Weighted Anderson clusters for the spin-(½, 1, ½) Heisenberg three-leg triangular strip

Each cell n ∈ ℤ has spins aₙ, bₙ and cₙ of lengths ½, 1 and ½ (ħ = 1), and

H = Σₙ [aₙ·aₙ₊₁ + bₙ·bₙ₊₁ + cₙ·cₙ₊₁ − 1.5 (aₙ·bₙ + bₙ·cₙ + bₙ·aₙ₊₁ + cₙ·bₙ₊₁)].

Bound the ground-state energy per cell, e, by sharing each coupling among its copies in a finite cluster, equally and then optimally.

Gaps come from the printed, rounded bounds.

If the translates of K add up to H, then e is at least K's lowest level. All bounds are verified and rounded outwards. On the consecutive sites a₁, b₁, c₁, a₂, b₂, c₂ (written a₁…c₂), equal shares give

K = a₁·a₂ + b₁·b₂ + c₁·c₂ − (3/4) (a₁·b₁ + a₂·b₂ + b₁·c₁ + b₂·c₂) − (3/2) (b₁·a₂ + c₁·b₂).

The sectors of K begin at −3.5 for total spin 0 (6 multiplets), −3.123 for 1 (13), −2.708 for 2 (11), −2.301 for 3 (5) and −1.5 for 4 (1). So e ≥ −3.5.

On b₁…b₃, equal shares give

K = a₂·a₃ + (1/2) (b₁·b₂ + b₂·b₃) + c₁·c₂ − (3/4) (a₂·b₂ + a₃·b₃ + b₁·c₁ + b₂·c₂ + b₁·a₂ + b₂·a₃ + c₁·b₂ + c₂·b₃).

The lowest sectors of K begin at −3.313 for total spin 0 (13 multiplets), −3.269 for 1 (30), −2.660 for 2 (29) and −2.279 for 3 (17). So e ≥ −3.313.

The lowest multiplet has ⟨a₂·b₂⟩ = 0.05 and ⟨a₃·b₃⟩ = 0.31; ⟨b₁·c₁⟩ = 0.31 and ⟨b₂·c₂⟩ = 0.05; ⟨b₁·a₂⟩ = 0.31 and ⟨b₂·a₃⟩ = 0.05; ⟨c₁·b₂⟩ = 0.05 and ⟨c₂·b₃⟩ = 0.31. To first order, moving part of a negative coupling to a copy with a lower mean raises the level. Optimizing and rounding gives

K = a₂·a₃ + 0.5 b₁·b₂ + 0.5 b₂·b₃ + c₁·c₂ − 1.25 a₂·b₂ − 0.25 a₃·b₃ − 0.25 b₁·c₁ − 1.25 b₂·c₂ − 0.25 b₁·a₂ − 1.25 b₂·a₃ − 1.25 c₁·b₂ − 0.25 c₂·b₃.

The lowest sectors of K begin at −3.076 for total spin 0, −3.030 for 1, −2.723 for 2 and −2.503 for 3. So e ≥ −3.076. This cluster's −3.051 in the table below uses the shares before rounding.

Matrix-product states of bond dimension χ give e ≤ −2.415 (χ = 2), −2.506 (χ = 4), −2.547 (χ = 8), −2.592 (χ = 16), −2.616 (χ = 32) and −2.621 (χ = 48). For 9 of the 17 clusters tried, picked by their results, the table has the lower bound with equal shares, that level's total spin, and the bound with optimized shares. A gap is the distance to −2.621 as a fraction of |e| ≈ 2.621.

cluster | spins | states | equal shares | total spin | gap | optimized | gap | time
a₁…c₂ | 6 | 144 | −3.5 | 0 | 34% | −3.5 | 34% | 0.03 s
b₁…b₃ | 7 | 432 | −3.313 | 0 | 26% | −3.051 | 16% | 0.05 s
c₁…a₄ | 8 | 576 | −3.412 | 0 | 30% | −3.022 | 15% | 0.07 s
a₁…b₃ | 8 | 864 | −3.108 | 3/2 | 19% | −2.947 | 12% | 0.2 s
b₁…c₃ | 8 | 864 | −3.108 | 3/2 | 19% | −2.947 | 12% | 0.2 s
a₁…c₃ | 9 | 1728 | −2.956 | 2 | 13% | −2.852 | 8.8% | 0.3 s
b₁…b₄ | 10 | 5184 | −2.961 | 2 | 13% | −2.784 | 6.2% | 1 s
a₁…b₄ | 11 | 10368 | −2.890 | 5/2 | 10% | −2.773 | 5.8% | 3 s
b₁…c₄ | 11 | 10368 | −2.890 | 5/2 | 10% | −2.773 | 5.8% | 3 s

So −2.773 ≤ e ≤ −2.621. The lower bound comes from the row b₁…c₄, whose shares are listed below. Optimized, a₁…c₃ already beats the −2.890 of eleven spins with equal shares. On a₁…c₃ optimizing gains 0.104. With the rest kept equal, reweighting aₙ·aₙ₊₁, bₙ·bₙ₊₁ and cₙ·cₙ₊₁ alone recovers 69% of the unrounded gain; aₙ·bₙ, bₙ·cₙ, bₙ·aₙ₊₁ and cₙ·bₙ₊₁ alone, 99.5% (separate gains need not add up).

On b₁…c₄, the rounded shares below, listed from left to right, prove e ≥ −2.773. At the optimum, some state of the lowest level gives all copies of a term one mean. The means are uncertified.

term | copies' means at equal shares | new shares | common mean at the optimum | trial state
aₙ·aₙ₊₁ | −0.43, −0.45 | 0.5, 0.5 | −0.396 | −0.286
bₙ·bₙ₊₁ | −1.13, −1.27, −1.15 | 0.21, 0.5, 0.29 | −1.246 | −1.032
cₙ·cₙ₊₁ | −0.41, −0.44, 0.14 | 0.33, 0.48, 0.19 | −0.372 | −0.286
aₙ·bₙ | 0.04, 0.13, 0.31 | −0.5, −0.83, −0.17 | 0.120 | 0.170
bₙ·cₙ | 0.23, 0.03, −0.05, 0.48 | −0.14, −0.64, −0.58, −0.14 | 0.121 | 0.170
bₙ·aₙ₊₁ | 0.30, 0.10, −0.02 | −0.18, −0.83, −0.49 | 0.130 | 0.169
cₙ·bₙ₊₁ | 0.14, 0.20, 0.33 | −0.38, −0.71, −0.41 | 0.134 | 0.169

Periodic rings have the uncertified energies per cell −2.6860 for 3 cells (inside [−2.773, −2.621]) and −2.6266 for 4 (inside).

With coupling J on aₙ·bₙ, bₙ·cₙ, bₙ·aₙ₊₁ and cₙ·bₙ₊₁, the cluster b₁…b₃ has these rounded best shares. The upper bounds use χ ≤ 16.

J | equal-share bound | shares of bₙ·bₙ₊₁ | aₙ·bₙ | bₙ·cₙ | bₙ·aₙ₊₁ | cₙ·bₙ₊₁ | e ≥ | e ≤
−0.375 | −3.020 | 0.5, 0.5 | −0.375, 0 | 0, −0.375 | 0, −0.375 | −0.375, 0 | −3 | −2.257
−0.75 | −3.072 | 0.5, 0.5 | −0.75, 0 | 0, −0.75 | 0, −0.75 | −0.75, 0 | −3 | −2.308
−2.25 | −3.860 | 0.5, 0.5 | −1.6, −0.65 | −0.6, −1.65 | −0.6, −1.65 | −1.6, −0.65 | −3.505 | −3.308
−3 | −4.625 | 0.5, 0.5 | −2, −1 | −1, −2 | −1, −2 | −2, −1 | −4.5 | −4.499999